Onsager's bound for 48 fermions with eight internal states around a charge 48

In atomic units and in the continuum, 48 fermions of unit mass, each with eight internal states, around a fixed charge 48 have H = Σ (pᵢ²/2 − 48/rᵢ) + Σ 1/rᵢⱼ, with 1128 pairs. Bound the lowest energy E.

Final and intermediate bounds are rounded outwards (lower ones down, upper ones up), with their coefficients rounded in the safe direction. Gaps and percentages come from the printed numbers.

1. Bare shells. The repulsion is positive and can be dropped. The levels −1152/n², with 8n² places each, fill as 8, 32, 8, so E ≥ −1152·(8 + 32/4 + 8/9) ≥ −19460.

2. Screened shells. Let v = δ/(e^(δr) − 1). Lowering the centrifugal 1/r² to v² + δv makes −48v solvable (Eckart), with levels −(48/n − nδ/2)²/2 for all ℓ < n. Once n²δ ≥ 96 a level counts as 0, which is higher. Their filled sum is at least
S = −4(48 − δ/2)² − 16(24 − δ)² = −18432 + 960δ − 17δ², if δ ≥ 32/3, which unbinds n = 3 and leaves 8 of the 48 at zero energy.
A cloud with potential Q(1/r − v) turns p²/2 − 48/r into Q/48 of the screened operator plus 1 − Q/48 of the bare one, and each is filled separately.

3. One kernel for everything. The kernel w = 1/r − v has a positive Fourier transform (Mathieu's inequality), and w(0) = δ/2. So the w-energy of 48 unit charges and a central −Q, self-energies included, isn't negative: Σ 1/rᵢⱼ ≥ QΣ w(rᵢ) − (48 + Q²)δ/4. Here and below, the rows show the best Q from a scan of integers, and a few others.
Q = 24: E ≥ (1/2)S − (1/2)·19460 − (48/4 + 576/4)δ ≥ −18950 + 324δ − 8.5δ², at least −15870 for δ = 19.
Q = 30: E ≥ (5/8)S − (3/8)·19460 − (48/4 + 900/4)δ ≥ −18820 + 363δ − 10.63δ², at least −15730 for δ = 17.
Q = 48: E ≥ S − (48/4 + 2304/4)δ ≥ −18440 + 372δ − 17δ², at least −16410 for δ = 11.

4. Onsager's inequality. The kernel (1 − e^(−μr))/r < 1/r is positive definite, and completing its square about a potential u(r)/r with u(0) = 0 gives Σ 1/rᵢⱼ ≥ Σ u(rᵢ)/rᵢ − ½∫(u′² + u″²/μ²)dr − 24μ. For u = Q(1 − rv) the integral term is Q²(δ + δ³/(5μ²))(15 − π²)/36, and (15 − π²)/36 < 1/7. The best μ/δ is near (Q²/420)^(1/3).
Q = 24, μ = 1.1δ: E ≥ (1/2)S − (1/2)·19460 − (576/7 + 576/(35·1.1²) + 48·1.1/2)δ ≥ −18950 + 357.7δ − 8.5δ², at least −15190 for δ = 21.
Q = 36, μ = 1.5δ: E ≥ (3/4)S − (1/4)·19460 − (1296/7 + 1296/(35·1.5²) + 48·1.5/2)δ ≥ −18690 + 482.4δ − 12.75δ², at least −14130 for δ = 19.
Q = 48, μ = 1.8δ: E ≥ S − (2304/7 + 2304/(35·1.8²) + 48·1.8/2)δ ≥ −18440 + 567.3δ − 17δ², at least −13710 for δ = 17.

5. A trial state. For this bound, take the filling 1s⁸ 2p²⁴ 2s⁸ 3d⁸, which needn't be the atom's own. Average over determinants and drop exchange. By Newton's theorem each pair repels by at most ⟨1/r⟩ of its later member, so each subshell sees a point charge Z* and can be hydrogenic. Within a nodeless one there is a further factor 1 − C(4n, 2n)/16ⁿ, at most 5/8 for 1s, 0.73 for 2p and 0.78 for 3d. Some combination of hydrogenic 1s and 2s is orthogonal to the 1s already chosen, and serves as 2s with energy at most −Z*²/8.
1s⁸: Z* = 48 − 3.5·5/8 = 45.8125, energy −8·45.8125²/2 ≤ −8395
2p²⁴: Z* = 48 − 8 − 11.5·0.73 = 31.605, energy −24·31.605²/8 ≤ −2996
2s⁸: Z* = 48 − 32 − 3.5 = 12.5, energy −8·12.5²/8 ≤ −156
3d⁸: Z* = 48 − 40 − 3.5·0.78 = 5.27, energy −8·5.27²/18 ≤ −12
The sum is −11559, and rounding up, E ≤ −11550.

Result: −13710 ≤ E ≤ −11550. Relative to the trial state's total binding, 11550, the gaps are 68.5% (no repulsion), 36.2% (Onsager, one kernel) and 18.7% (Onsager). Screening with Q = 48 closes 72.7% of the first gap.

Uncertified slack: at Q = 48 and δ = 17 the true one-particle levels are 1s⁸ −780, 2s⁸ −25, 2p²⁴ −7.2, with 8 left near zero. They sum to about −6613, against S ≈ −7025, so step 2 loses 412. A numerical mean field with exchange gives −12027, which is 477 below the trial bound. That leaves 1271 of the gap 2160 to Onsager's step and that estimate's own error.

Second case. 48 fermions of unit mass, each with eight internal states, around a fixed charge 52 have H = Σ (pᵢ²/2 − 52/rᵢ) + Σ 1/rᵢⱼ, with 1128 pairs.

1. Bare shells. The levels −1352/n², with 8n² places each, fill as 8, 32, 8, so E ≥ −1352·(8 + 32/4 + 8/9) = −205504/9 ≥ −22840.

2. Screened shells. Their filled sum is at least
S = −4(52 − δ/2)² − 16(26 − δ)² = −21632 + 1040δ − 17δ², if δ ≥ 104/9, which unbinds n = 3 and leaves 8 of the 48 at zero energy.

3. One kernel for everything.
Q = 24: E ≥ (6/13)S − (7/13)·22840 − (48/4 + 576/4)δ ≥ −22290 + 324δ − 7.847δ², at least −18950 for δ = 21.
Q = 31: E ≥ (31/52)S − (21/52)·22840 − (48/4 + 961/4)δ ≥ −22120 + 367.7δ − 10.14δ², at least −18790 for δ = 18.
Q = 48: E ≥ (12/13)S − (1/13)·22840 − (48/4 + 2304/4)δ ≥ −21730 + 372δ − 15.70δ², at least −19530 for δ = 12.

4. Onsager's inequality. The kernel (1 − e^(−μr))/r < 1/r is positive definite, and completing its square about a potential u(r)/r with u(0) = 0 gives Σ 1/rᵢⱼ ≥ Σ u(rᵢ)/rᵢ − ½∫(u′² + u″²/μ²)dr − 24μ. The best μ/δ is near (Q²/420)^(1/3).
Q = 24, μ = 1.1δ: E ≥ (6/13)S − (7/13)·22840 − (576/7 + 576/(35·1.1²) + 48·1.1/2)δ ≥ −22290 + 357.7δ − 7.847δ², at least −18220 for δ = 23.
Q = 36, μ = 1.5δ: E ≥ (9/13)S − (4/13)·22840 − (1296/7 + 1296/(35·1.5²) + 48·1.5/2)δ ≥ −22010 + 482.4δ − 11.77δ², at least −17070 for δ = 20.
Q = 48, μ = 1.8δ: E ≥ (12/13)S − (1/13)·22840 − (2304/7 + 2304/(35·1.8²) + 48·1.8/2)δ ≥ −21730 + 567.3δ − 15.70δ², at least −16610 for δ = 18.
Q = 52, μ = 1.9δ: E ≥ S − (2704/7 + 2704/(35·1.9²) + 48·1.9/2)δ ≥ −21640 + 586.7δ − 17δ², at least −16580 for δ = 17.

5. A trial state.
1s⁸: Z* = 52 − 3.5·5/8 = 49.8125, energy −8·49.8125²/2 ≤ −9925
2p²⁴: Z* = 52 − 8 − 11.5·0.73 = 35.605, energy −24·35.605²/8 ≤ −3803
2s⁸: Z* = 52 − 32 − 3.5 = 16.5, energy −8·16.5²/8 ≤ −272
3d⁸: Z* = 52 − 40 − 3.5·0.78 = 9.27, energy −8·9.27²/18 ≤ −38
The sum is −14038, and rounding up, E ≤ −14030.

Result: −16580 ≤ E ≤ −14030. Relative to the trial state's total binding, 14030, the gaps are 62.8% (no repulsion), 33.9% (Onsager, one kernel) and 18.2% (Onsager). Screening with Q = 52 closes 71.1% of the first gap.

Uncertified slack: at Q = 52 and δ = 17 the true one-particle levels are 1s⁸ −946, 2s⁸ −41, 2p²⁴ −22, with 8 left near zero. They sum to about −8424, against S ≈ −8865, so step 2 loses 441. A numerical mean field with exchange gives −14627, which is 597 below the trial bound. That leaves 1512 of the gap 2550 to Onsager's step and that estimate's own error.